Ground state of 20 particles with the Coulomb repulsion 1/r on an open cylinder

20 identical classical particles lie on the cylinder ρ = 1, 0 ≤ z ≤ 8 (ρ is the distance from the z axis). Each of the 190 pairs adds v = 1/r, with r the straight-line distance. Enclose the lowest energy E₀ over all configurations.

Bounds are rounded outwards (lower ones down, upper ones up). Gaps come from the printed bounds.

The tangent in r² at r = 5.98 gives v ≥ 0.25083 − 0.0023382r² (rounded outwards). All points lie in a ball of squared radius 17, so Σ_pairs r² ≤ 6800, and E₀ ≥ 31.7. A regular 20-gon at ρ = 1 has the distances 0.313, 0.618, 0.908, 1.176, 1.414, 1.618, 1.782, 1.902, 1.975, 2. Unrounded, they give v = 3.20, 1.62, 1.10, 0.851, 0.707, 0.618, 0.561, 0.526, 0.506, 0.500, so E₀ ≤ 199.

The best of 600 numerical descents (point group C2v), with its particles grouped by place on the meridian, and with distances and energies from the unrounded positions:
particles | ρ | z | azimuths φ (°) | nearest r | Σv within
5 | 1 | 0 | 0 73 145 218 289 | 1.16 to 1.17 | 6.8832
2 | 1 | 1.709 | 35 183 | 1.689 | 0.5201
1 | 1 | 2.259 | 289 | 1.689 | 0
1 | 1 | 3.049 | 109 | 1.802 | 0
2 | 1 | 4 | 224 355 | 1.821 | 0.5492
1 | 1 | 4.951 | 109 | 1.802 | 0
1 | 1 | 5.741 | 289 | 1.689 | 0
2 | 1 | 6.291 | 35 183 | 1.689 | 0.5201
5 | 1 | 8 | 0 73 145 218 289 | 1.16 to 1.17 | 6.8832
Pairs between rows add 47.5190. The total, verified and rounded up, gives E₀ ≤ 62.875.

Let K(x, x′) = Σ_m K_m(s, s′) cos m(φ − φ′), s being the place on the meridian. If each K_m is a positive semidefinite form in a few functions of s, then Σ_ij K, with i = j included, is a sum of squares. Subtracting it and sharing the one-body terms among the pairs gives E₀ ≥ 190 min [v − 2K(x, x′) + W(x) + W(x′)] with W = −K(x, x)/19. With functions adapted to the trial configuration above, a semidefinite program picks K at sampled positions, and the minimum is then bounded rigorously on small cells that cover all positions. Its dual, the relaxed optimum, is a pair distribution that no configuration need have. The table gives its (uncertified) particle count and mean z in zones cut midway between the rows above, omitting zones with under 0.01 and merging neighbours whose means nearly coincide. Gaps are relative to 20a|v′(a)| = 14.0, with a = 1.43 the median nearest distance.
functions for m = 0, 1, … | relaxed optimum | lower bound | gap | seconds
6 3 | 6.69 at ≈0, 0.01 at 1.46, 3.3 at 2.77, 0.01 at 4, 3.29 at 5.23, 0.01 at 6.53, 6.69 at 8 | 56.27 | 47% | 5.3
7 5 3 | 5.93 at ≈0, 1.16 at 1.83, 0.82 at 2.22, 1.78 at 3.18, 0.55 at 3.95, 1.87 at 4.81, 0.79 at 5.77, 1.17 at 6.17, 5.93 at 7.99 | 60.39 | 18% | 7.4
10 8 7 4 | 5.34 at ≈0, 1.7 at 1.77, 1.09 at 2.27, 0.78 at 3.06, 2.12 at 3.99, 0.85 at 4.91, 1.15 at 5.75, 1.63 at 6.25, 5.34 at 8 | 62.348 | 3.8% | 7.5
13 12 11 10 7 | 5.06 at ≈0, 2.33 at 1.79, 0.51 at 2.22, 1.31 at 3.18, 1.57 at 4, 1.32 at 4.82, 0.52 at 5.79, 2.32 at 6.21, 5.06 at 8 | 62.842 | 0.24% | 21
13 12 12 12 12 9 4 | 5.01 at ≈0, 2.36 at 1.77, 0.49 at 2.2, 1.45 at 3.19, 1.39 at 4, 1.45 at 4.81, 0.53 at 5.81, 2.32 at 6.24, 5 at 8 | 62.850 | 0.18% | 25

A harmonic costs nothing on a thin ring where its own sum vanishes. On the trial's first row of 5, the unrounded angles give Σ_ij cos m(φ − φ′) = 0.0008, 0.01, 0.01, 0.01, 24.9, 0.03 for m = 1 to 6. Of the best kernel's gap of 0.025 (with shares from unrounded values), 12% is the trial's Σ_ij K, led by m = 2 (3%). Passing from sampled positions to whole cells loses 66%, and the rest is pairs above the minimum.

The number n of particles with 3.5 < z < 4.5 is 2 in the trial and 1.42 in the best kernel's relaxed optimum. Adding up the table's zones by their means would give 1.39, but the cut runs through a zone. Once n is fixed, pairs with two, one or no particles there can have separate minima. For n = 2 a new kernel gives 1 × 0.330882 + 36 × 0.330847 + 153 × 0.330787 ≥ 62.851. One more kernel is made for n = 0 to 1 together and one for n = 3 to 20 together (58 s in all), and each n takes the best bound from any kernel, the earlier ones included:
n | E, at least
0 to 2 | 62.853
3 | 62.855
4 | 62.860
5 | 62.866
6 | 62.871
7 to 20 | 62.876
Bounds above 62.875 rule out all but n = 0 to 6 for a ground state. In all, 62.853 ≤ E₀ ≤ 62.875, a gap of 0.16% against the tangent's 223%.